Lowest level of a polyomino of 13 squares with free and hard walls

· A · · ·
· B C D ·
E F G H I
J K L M ·

In the union of these 13 unit squares, a particle has the energy ∫|∇ψ|² + ∮αψ², so that ∂ψ/∂n + αψ = 0 on the boundary. Here α = ∞ (hard, ψ = 0) along the bottom of I and the top of I; and α = 0 (free, or Neumann) on every other wall. Bound the lowest eigenvalue λ, in the continuum. How does λ respond to a change of one wall?

Bounds are rounded outwards (lower ones down, upper ones up). Gaps come from the printed bounds.

Along a straight run of squares, the energy per unit probability is at least the lowest level of an interval with the same length and end coefficients.

direction | runs | length | α at the ends | level ≥
along x | A | 1 | 0, 0 | 0
along x | BCD | 3 | 0, 0 | 0
along x | EFGHI | 5 | 0, 0 | 0
along x | JKLM | 4 | 0, 0 | 0
along y | ABFK | 4 | 0, 0 | 0
along y | CGL, DHM | 3 | 0, 0 | 0
along y | EJ | 2 | 0, 0 | 0
along y | I | 1 | ∞, ∞ | 9.8696

No square's two runs are cheaper than A's, so slicing gives only λ ≥ 0.

From above, try a piecewise bilinear ψ with these corner values:

 · 16 16  ·  ·  ·
 · 15 14  8  6  ·
17 16 13  8  0  0
17 16 13  8  0  0
17 16 13  8  6  ·

Summed over A to M, ∫|∇ψ|² = (16 + 28 + 184 + 240 + 6 + 54 + 150 + 384 + 0 + 6 + 54 + 150 + 240)/6 = 252 and ∫ψ² = (8380 + 7582 + 4252 + 1200 + 9804 + 7596 + 4044 + 768 + 0 + 9804 + 7596 + 4044 + 1200)/36 = 11045/6. So λ ≤ 1512/11045 ≤ 0.1369.

Hersch's method gives each shared edge its own number p, and adds p∫ψ² over that edge to the energy on one side and −p∫ψ² on the other, which changes nothing in total. Each square then separates into intervals with these Robin coefficients at their ends (α at walls), and λ is at least the lowest square's level. The table gives each interval's two coefficients and its ground state, with rounded constants and coordinates measured within the square, and adds up the exact levels, each rounded down.

square | x ends: ground state | y ends: ground state | level ≥
A | (0, 0): 1 | (0.07, 0): cos(0.262(1−y)) | 0.0683
B | (0, 0.16): cos(0.390x) | (−0.01, −0.07): cosh(0.285y − 0.035) | 0.1518 − 0.0815 = 0.0703
C | (−0.16, 0.27): cos(0.254x + 0.56) | (0.01, 0): cos(0.0998(1−y)) | 0.0644 + 0.0099 = 0.0743
D | (−0.27, 0): cosh(0.544(1−x)) | (0.42, 0): cos(0.606(1−y)) | −0.2962 + 0.3672 = 0.0710
E | (0, 0.07): cos(0.262x) | (0, 0): 1 | 0.0683
F | (−0.07, 0.14): cos(0.243x + 0.28) | (0, 0.01): cos(0.0998y) | 0.0588 + 0.0099 = 0.0687
G | (−0.14, 0.28): cos(0.310x + 0.42) | (−0.01, −0.01): cosh(0.142y − 0.071) | 0.0962 − 0.0201 = 0.0761
H | (−0.28, 3.11): sin(0.987(1−x) + 0.31) | (−0.42, −0.42): cosh(0.950y − 0.47) | 0.9742 − 0.9023 = 0.0719
I | (−3.11, 0): cosh(3.12(1−x)) | (∞, ∞): sin(πy) | −9.7476 + 9.8696 = 0.1220
J | (0, 0.07): cos(0.262x) | (0, 0): 1 | 0.0683
K | (−0.07, 0.16): cos(0.277x + 0.25) | (0, 0): 1 | 0.0764
L | (−0.16, 0.27): cos(0.254x + 0.56) | (0, 0.01): cos(0.0998y) | 0.0644 + 0.0099 = 0.0743
M | (−0.27, 0): cosh(0.544(1−x)) | (0, 0.42): cos(0.606y) | −0.2962 + 0.3672 = 0.0710

Hence λ ≥ 0.0683, set by A, E and J. Subdividing tightens this. Each row below uses the optimal p on its grid for the lower bound, and Rayleigh–Ritz with piecewise biquadratic functions for the upper one. Graded parts grow as 1:3:5:… from both ends.

parts per side | numbers p | functions | lower | upper | gap/upper | time
1 | 17 | 65 | 0.0713 | 0.1128 | 37% | 8 ms
2 equal | 86 | 235 | 0.0762 | 0.1074 | 29% | 20 ms
4 graded | 380 | 887 | 0.0871 | 0.1013 | 14% | 50 ms
8 graded | 1592 | 3439 | 0.0926 | 0.0988 | 6.3% | 0.2 s
16 graded | 6512 | 13535 | 0.0952 | 0.0978 | 2.7% | 0.8 s

With a single wall changed, the same two methods give these enclosures of λ, for seven of the twelve walls.

wall | α | lower | upper
top of I | ∞ → 0 | 0.0743 | 0.0769
bottom of I | ∞ → 0 | 0.0744 | 0.0771
top of E | 0 → ∞ | 0.268 | 0.283
right of A | 0 → ∞ | 0.1913 | 0.1985
bottom of JKLM | 0 → ∞ | 0.3189 | 0.3222
right of I | 0 → ∞ | 0.0944 | 0.0982
top of CD | 0 → ∞ | 0.2235 | 0.2289